Sum-rule bounds on the polarizability of PS⁺

PS⁺ has a bond of 1.83 Å, with z pointing from P to S. Ĥ is the Coulomb Hamiltonian of 8 electrons (22 more are frozen) in 8 orbitals: 8σ² 9σ² 3π⁴ of Hartree–Fock (RHF) in aug-cc-pVDZ, and the 4 virtual combinations spanning their coupled response to an electric field along x. Its rounded integrals define a finite-basis problem, not the continuum one. Energies are in Eh, with totals counted from E(RHF) = −737.978 Eh. The Fock levels are 8σ −0.959 (53% on P), 9σ −0.741 (56% on P), 3π −0.704 (67% on S), v₁ −0.235, v₂ −0.014, v₃ 0.046 and v₄ 0.081. Percentages are uncertified weights of orbitals on atoms and, below, of vectors in excitations i → a of the RHF determinant (only the largest are listed).

ψ is the lowest of 480 ¹A₁ states (in C₂v). An excited state n, at ω above it, has strength s = |⟨n|X|ψ⟩|², where X sums the electrons' coordinates. Bound α_xx = 2Σs/ω in atomic units, from the sums m_k = Σsωᵏ, which are expectation values in ψ, and a sharp floor under ω. Bounds are rounded outwards. Widths are taken from the printed bounds; other table entries, intermediate steps and diagnostics use unrounded values.

X takes ψ into 444 excited ¹B₁ states, as 38% 3π → v₂, 21% 8σ → v₁ and 19% 3π → v₃. The lowest (96% 9σ → v₁) has ω ≥ Δ = 0.257. Both ψ and Δ come from an untimed diagonalization, and are then verified. The sums are m₀ = 7.04352, m₁ = 4.14011, m₂ = 2.47008 and m₃ = 1.49559. Putting every ω at Δ gives Unsöld's α_xx ≤ 2m₀/Δ = 14.087/0.257 ≈ 54.9. The mean is a₁ = m₁/m₀ = 0.58779, so by convexity α_xx ≥ 14.087/0.58779 ≈ 23.96. With the variance b₁² = m₂/m₀ − a₁² ≈ 0.00519, the worst case is a 2×2 matrix with elements a₁, b₁ and a* that has one level at Δ. That needs a* = 0.257 + 0.00519/(0.58779 − 0.257) ≈ 0.2727, so α_xx ≤ 14.087/(0.58779 − 0.00519/0.2727) ≈ 24.77. From m₃ the true element is a₂ ≈ 0.6073, and 14.087/(0.58779 − 0.00519/0.6073) ≈ 24.31 is a lower bound again. In general the sums through m_2k fix k Lanczos steps, and α_xx = 2m₀/(a₁ − b₁²/(a₂ − b₂²/…)). As the derivatives of 1/ω alternate in sign, this is too low when cut off after a_k (Gauss), and too high when closed by the a* that puts a pole at Δ (Radau):
k | a_k | b_k | a* | α_xx ≥ | ≤ | width/middle
1 | 0.5878 | 0.07205 | 0.2727 | 23.96 | 24.77 | 3.3%
2 | 0.6073 | 0.3514 | 0.6260 | 24.31 | 24.50 | 0.78%
3 | 1.263 | 0.5890 | 0.8020 | 24.388 | 24.437 | 0.20%
4 | 1.238 | 0.5278 | 0.8953 | 24.413 | 24.427 | 0.057%
5 | 1.318 | 0.6998 | 1.415 | 24.4213 | 24.4253 | 0.016%

The 5 steps take 1 ms. At k = 2, Gauss puts the rounded strengths 3.994 at 0.525 and 3.049 at 0.670, and Radau 0.171 at 0.257, 6.753 at 0.589 and 0.119 at 0.975. The uncertified spectrum's main lines are 0.740 at 0.467 (67% 3π → v₂), 2.67 at 0.589 (47% 8σ → v₁) and 2.99 at 0.616 (70% 9σ → v₄). Radau's pole at Δ gives 5.4% of its bound, and the real level 2.6% of α_xx. The upper side has 40% of the unrounded slack. The oscillator strengths sum to 2m₁ = 8.28, against 8 active electrons, and Kirkwood's continuum formula 4m₀²/8 = 24.81 is no lower bound here: it exceeds the upper one.

For comparison, coupled Hartree–Fock with all electrons and all of aug-cc-pVDZ gives α_xx = 25.3 (uncertified). At a frequency ν < 0.257, 2/ω becomes 1/(ω − ν) + 1/(ω + ν). At k = 5, the ν² coefficient of α_xx lies in [80.85, 81.52], and α_xx(ν) in:
ν | k = 1 | k = 2 | k = 5
0.077 | [24.3, 25.4] | [24.77, 25.03] | [24.9133, 24.9224]
0.15 | [25.6, 27.6] | [26.15, 26.78] | [26.446, 26.498]
0.23 | [28.2, 38.6] | [29.1, 34.0] | [30.3, 31.7]

Changing P–S from 1.83 Å, with new orbitals:
P–S | Δ | m₀ | a₁ | b₁ | α_xx at k = 1 | at k = 5
1.60 Å | 0.291 | 6.667 | 0.6106 | 0.0699 | [21.83, 22.43] | [22.2312, 22.2336]
2.10 Å | 0.207 | 7.384 | 0.5676 | 0.0773 | [26.0, 27.4] | [26.6098, 26.6176]

So α_xx rises at each step from 1.60 Å to 2.10 Å.